Density-matrix bounds for isocyanoacetylene (HCCNC) as the C1–C2 bond stretches, (8e, 8o)

The model geometry is linear, with these bond lengths in Å: C1–C2 1.21; C2–N 1.31; C3–N 1.18; C1–H 1.07. From there C1–C2 is set to r = 1, 1.21, 1.5, 1.8, 2.1, 2.4 and 3 Å, the pieces moving rigidly. At each point H is the Coulomb Hamiltonian of 8 electrons in the 8 natural orbitals of a ¹A₁ CASSCF/cc-pVDZ solution, with 9 inner orbitals (7 a₁, 1 b₁, 1 b₂) kept full. This finite model is defined by its integrals in double precision, and its lower bounds say nothing about the continuum.

Orbitals at 1.21 Å (C2v labels; main atomic weights):
1 (a₁): σ(C2–N); N 2p 42%, C2 2p 26%, N 2s 16%
2 (a₁): σ(C1–C2); C1 2p 30%, C2 2s 27%, C2 2p 22%
3 (b₁), 4 (b₂): π(C1–C2); C1 2p 50%, C2 2p 48%
5 (b₁), 6 (b₂): π*(C1–C2); C1 2p 50%, C2 2p 46%
7 (a₁): σ*(C1–C2, C2–N); C2 2s 53%, C1 2s 24%
8 (a₁): σ*(C1–C2, C2–N); C2 2p 46%, N 2s 17%, C1 2s 15%

E(r) is H's lowest singlet eigenvalue, in millihartree (mEh) from −168.523 hartree. The correlation energy will mean its depth below the restricted Hartree–Fock solution of H that is reached from Φ, the closed-shell determinant of these orbitals with most weight in that state. How do the lower bounds hold up along this path, and do MP2 or coupled cluster fall below them?

Energy bounds are rounded outwards (lower ones down, upper ones up), and MP2, CCSD and CCSD(T) energies towards E. The bounds' gaps, and the percentages that follow, come from the printed numbers.

⟨H⟩ is linear in the one- and two-electron density matrices (the moments), so its minimum under conditions that every state obeys is a lower bound, here certified in interval arithmetic. The minimizing moments are called the optimum. With annihilators a, occupations n = a†a and their total N, ⟨B†B⟩ ≥ 0 for any linear combination B of monomials aa (D), a†a† (Q) or a†a (G). For aaa (T1) or a†aa (T2), the three-electron terms cancel in ⟨B†B + BB†⟩ ≥ 0. The moments are spin-invariant, and obey the sum rules ⟨X(N − 8)⟩ = ⟨XS_z⟩ = 0 for X = 1 or a†a.

Full CI gives the trial state Ψ (¹A₁), which is numerically exact, so the gaps below are the lower bounds' own slack.
r | natural occupations | weight of Φ | correlation energy | E ≤
1 Å | 1.99 1.99 1.97 1.97 0.03 0.03 0.02 0.01 | 0.96 | 95.2 | 22.196
1.21 Å | 1.99 1.98 1.94 1.94 0.06 0.06 0.02 0.01 | 0.93 | 123 | −122.902
1.5 Å | 1.99 1.96 1.87 1.87 0.12 0.12 0.05 0.01 | 0.86 | 173 | −38.319
1.8 Å | 1.99 1.89 1.71 1.71 0.28 0.28 0.12 0.01 | 0.69 | 238 | 98.18
2.1 Å | 1.99 1.75 1.43 1.43 0.55 0.55 0.29 0.01 | 0.43 | 285 | 189.46
2.4 Å | 1.99 1.56 1.21 1.21 0.71 0.71 0.59 0.01 | 0.24 | 340 | 230.96
3 Å | 1.99 1.94 1.93 1.09 0.91 0.07 0.06 0.01 | 0.51 | 225 | 187.364

Lower bounds, with each gap as a share of the correlation energy:
r | DQ | DQG | DQG+T1 | DQG+T1+T2
1 Å | −361 (403%) | 13.13 (9.5%) | 19.44 (2.9%) | 21.858 (0.36%)
1.21 Å | −657 (434%) | −134.83 (9.7%) | −127.43 (3.7%) | −123.656 (0.61%)
1.5 Å | −852 (470%) | −56.12 (10%) | −46.71 (4.9%) | −40.313 (1.2%)
1.8 Å | −1048 (482%) | 75.2 (9.7%) | 86.38 (5.0%) | 94.27 (1.6%)
2.1 Å | −1227 (497%) | 163.5 (9.1%) | 176.45 (4.6%) | 185.44 (1.4%)
2.4 Å | −1367 (470%) | 202.8 (8.3%) | 214.76 (4.8%) | 223.63 (2.2%)
3 Å | −1406 (708%) | 174.42 (5.8%) | 185.25 (0.94%) | 187.258 (0.047%)
mean seconds | 0.1 | 0.2 | 0.5 | 2.6

Next is the DQG optimum, uncertified. An eigenvalue is the least value of a condition's mean square over B with coefficients of norm 1 (– if above −10⁻⁵). At 2.4 Å another singlet is so close that the optimum may resemble a mixture of states.
r | DQG gap | largest difference from Ψ's occupations | T1 eigenvalue | T2 eigenvalue | gap closed by T1
1 Å | 9.066 | 0.0036 | −0.0036 | −0.0050 | 70%
1.21 Å | 11.928 | 0.0068 | −0.0055 | −0.0075 | 62%
1.5 Å | 17.801 | 0.016 | −0.0090 | −0.012 | 53%
1.8 Å | 22.98 | 0.015 | −0.021 | −0.027 | 49%
2.1 Å | 25.96 | 0.044 | −0.054 | −0.081 | 50%
2.4 Å | 28.16 | 0.43 | −0.11 | −0.12 | 42%
3 Å | 12.944 | 0.031 | −0.030 | −0.039 | 84%

At 1.21 Å, Ψ has the leading weights |22220000⟩ 0.927, |22111100⟩ 0.018, |22022000⟩ 0.014 (digits are occupations of that point's natural orbitals, in order). The DQG optimum violates T2, for example on orbitals 2 [σ(C1–C2)], 3, 4 [π(C1–C2)], 5, 6 [π*(C1–C2)] and 7 [σ*(C1–C2, C2–N)]. Take B₁ = a†₃↓a₇↑a₆↑, B₂ = a†₅↓a₆↑a₂↑ and B₃ = a†₅↓a₇↑a₄↑ (braces are anticommutators).
rounded mean of | Ψ | DQG
{B₁†, B₁} = (1−n₃↓)n₆↑n₇↑ + n₃↓(1−n₆↑)(1−n₇↑) = n₃↓ − n₃↓n₆↑ − n₃↓n₇↑ + n₆↑n₇↑ | 0.9407 | 0.9399
{B₂†, B₂} = n₂↑(1−n₅↓)n₆↑ + (1−n₂↑)n₅↓(1−n₆↑) | 0.0222 | 0.0237
{B₃†, B₃} = n₄↑(1−n₅↓)n₇↑ + (1−n₄↑)n₅↓(1−n₇↑) | 0.0134 | 0.0094
{B₁†, B₂} = −[n₆↑ + (1−n₆↑)]a†₅↓a†₇↑a₃↓a₂↑ = −a†₅↓a†₇↑a₃↓a₂↑ | 0.0459 | 0.0553
{B₁†, B₃} = −[n₇↑ + (1−n₇↑)]a†₅↓a†₆↑a₄↑a₃↓ = −a†₅↓a†₆↑a₄↑a₃↓ | −0.0783 | −0.0875
{B₂†, B₃} = [(1−n₅↓) + n₅↓]a†₂↑a†₆↑a₇↑a₄↑ = a†₂↑a†₆↑a₇↑a₄↑ | −0.0119 | −0.0138
For B = B₁ + 4B₂ + 10B₃, the last column gives ⟨B†B + BB†⟩ = 0.9399 + 16×0.0237 + 100×0.0094 + 8×0.0553 − 20×0.0875 − 80×0.0138 = −0.1525, against 0.4851 in Ψ. Alone, this 3×3 block gives E ≥ −134.79, closing 0.3% of the gap.

That optimum also violates T1, for example on orbitals 3 [π(C1–C2)], 5 [π*(C1–C2)] and 7 [σ*(C1–C2, C2–N)]. Take B₁ = a₇↓a₇↑a₅↑ and B₂ = a₅↑a₃↓a₃↑.
rounded mean of | Ψ | DQG
{B₁†, B₁} = n₅↑n₇↑n₇↓ + (1−n₅↑)(1−n₇↑)(1−n₇↓) = 1 − n₅↑ − n₇↑ − n₇↓ + n₅↑n₇↑ + n₅↑n₇↓ + n₇↑n₇↓ | 0.9551 | 0.9564
{B₂†, B₂} = n₃↑n₃↓n₅↑ + (1−n₃↑)(1−n₃↓)(1−n₅↑) | 0.0012 | 0.0000
{B₁†, B₂} = [n₅↑ + (1−n₅↑)]a†₇↑a†₇↓a₃↓a₃↑ = a†₇↑a†₇↓a₃↓a₃↑ | −0.0232 | −0.0368
In the last column B₂ has a mean square of about zero, which by Cauchy–Schwarz leaves no room for such a cross term. For B = B₁ + 16B₂, ⟨B†B + BB†⟩ = 0.9564 + 256×0.0000 − 32×0.0368 = −0.2212, against 0.5199 in Ψ. Alone, this 2×2 block gains next to nothing.

At 2.4 Å, where the DQG gap is largest in mEh, Ψ has the leading weights |22220000⟩ 0.242, |22111100⟩ 0.120, |22022000⟩ 0.094. The DQG optimum violates T1, for example on orbitals 4 [π(C1–C2)], 6 [π*(C1–C2)] and 7 [σ*(C1–C2)]. Take B₁ = a₇↓a₇↑a₆↑ and B₂ = a₆↑a₄↓a₄↑.
rounded mean of | Ψ | DQG
{B₁†, B₁} = n₆↑n₇↑n₇↓ + (1−n₆↑)(1−n₇↑)(1−n₇↓) = 1 − n₆↑ − n₇↑ − n₇↓ + n₆↑n₇↑ + n₆↑n₇↓ + n₇↑n₇↓ | 0.463 | 0.338
{B₂†, B₂} = n₄↑n₄↓n₆↑ + (1−n₄↑)(1−n₄↓)(1−n₆↑) | 0.038 | 0.060
{B₁†, B₂} = [n₆↑ + (1−n₆↑)]a†₇↑a†₇↓a₄↓a₄↑ = a†₇↑a†₇↓a₄↓a₄↑ | −0.114 | −0.204
In the last column the cross term's size exceeds the Cauchy–Schwarz limit √(0.338×0.060) = 0.142. For B = B₁ + 2B₂, ⟨B†B + BB†⟩ = 0.338 + 4×0.060 − 4×0.204 = −0.238, against 0.159 in Ψ. Alone, this 2×2 block gives E ≥ 203.0, closing 0.7% of the gap.

That optimum also violates T2, for example on orbitals 4 [π(C1–C2)] and 5, 6 [π*(C1–C2)]. For B = a†₅↓a₆↑a₄↑, {B†, B} = n₄↑(1−n₅↓)n₆↑ + (1−n₄↑)n₅↓(1−n₆↑) = n₅↓ − n₄↑n₅↓ + n₄↑n₆↑ − n₅↓n₆↑ has the mean 0.048 in Ψ, but −0.040 in that optimum. Alone, this inequality gains next to nothing.

At 3 Å, Ψ has the leading weights |22220000⟩ 0.509, |22202000⟩ 0.421, |22020200⟩ 0.013. The DQG optimum violates T2, for example on orbitals 4 [π(C1–C2)], 5 [π*(C1–C2)] and 6 [C1 2pπ]. Take B₁ = a†₆↓a₆↑a₄↑ and B₂ = a†₆↓a₆↑a₅↑.
rounded mean of | Ψ | DQG
{B₁†, B₁} = n₄↑n₆↑(1−n₆↓) + (1−n₄↑)(1−n₆↑)n₆↓ = n₆↓ + n₄↑n₆↑ − n₄↑n₆↓ − n₆↑n₆↓ | 0.001 | 0.002
{B₂†, B₂} = n₅↑n₆↑(1−n₆↓) + (1−n₅↑)(1−n₆↑)n₆↓ | 0.001 | 0.002
{B₁†, B₂} = [n₆↑(1−n₆↓) − (1−n₆↑)n₆↓]a†₄↑a₅↑ = (n₆↑ − n₆↓)a†₄↑a₅↑ | 0.000 | −0.017
In the last column the cross term's size exceeds the Cauchy–Schwarz limit √(0.002×0.002) = 0.002. For B = B₁ + B₂, ⟨B†B + BB†⟩ = 0.002 + 0.002 − 2×0.017 = −0.030, against 0.002 in Ψ. Alone, this 2×2 block, the better of two tried, gives E ≥ 175.48, closing 8.2% of the gap.

MP2, CCSD (iterated from the CISD amplitudes) and CCSD(T) are floating-point values for the same H, on the restricted Hartree–Fock solution that Φ relaxes to. A value below a lower bound is marked with the first rung that shows it. A – means that the method was not run, the reference being too poor, or did not converge. A ? means that the printed bounds do not decide. Unmarked values lie above E.
r | HOMO–LUMO gap (hartree) | MP2 | CCSD | CCSD(T)
1 Å | 1.01 | 35.7 | 22.70 | 22.59
1.21 Å | 0.77 | −109.5 | −121.65 | −121.82
1.5 Å | 0.55 | −29.6 | −34.7 | −35.0
1.8 Å | 0.43 | 185.1 | 105.9 | 84.1 < DQG+T1
2.1 Å | 0.33 | 398.7 | 214.9 | 61.2 < DQG
2.4 Å | 0.23 | 502.5 | – | –
3 Å | 0.17 | 280.5 | 187.272 ? | 187.01 < DQG+T1+T2
CCSD(T) is below this H's exact energy at 1.8 Å, 2.1 Å and 3 Å, at 2.1 Å by at least 185.44 − 61.2 = 124.24 mEh (44% of the correlation energy).

One point's lower bound and another's upper bound enclose E(3 Å) − E(1.21 Å), which the trial energies put at 310.266.
conditions | at least | at most | width over that
DQG | 174.42 − (−122.902) = 297.322 | 187.364 − (−134.83) = 322.194 | 8.0%
DQG+T1 | 185.25 − (−122.902) = 308.152 | 187.364 − (−127.43) = 314.794 | 2.1%
DQG+T1+T2 | 187.258 − (−122.902) = 310.16 | 187.364 − (−123.656) = 311.02 | 0.28%
DQG proves that 1.21 Å is the lowest of these points in this orbital space, whereas DQ cannot rule out 1 Å, 1.5 Å, 1.8 Å, 2.1 Å, 2.4 Å or 3 Å.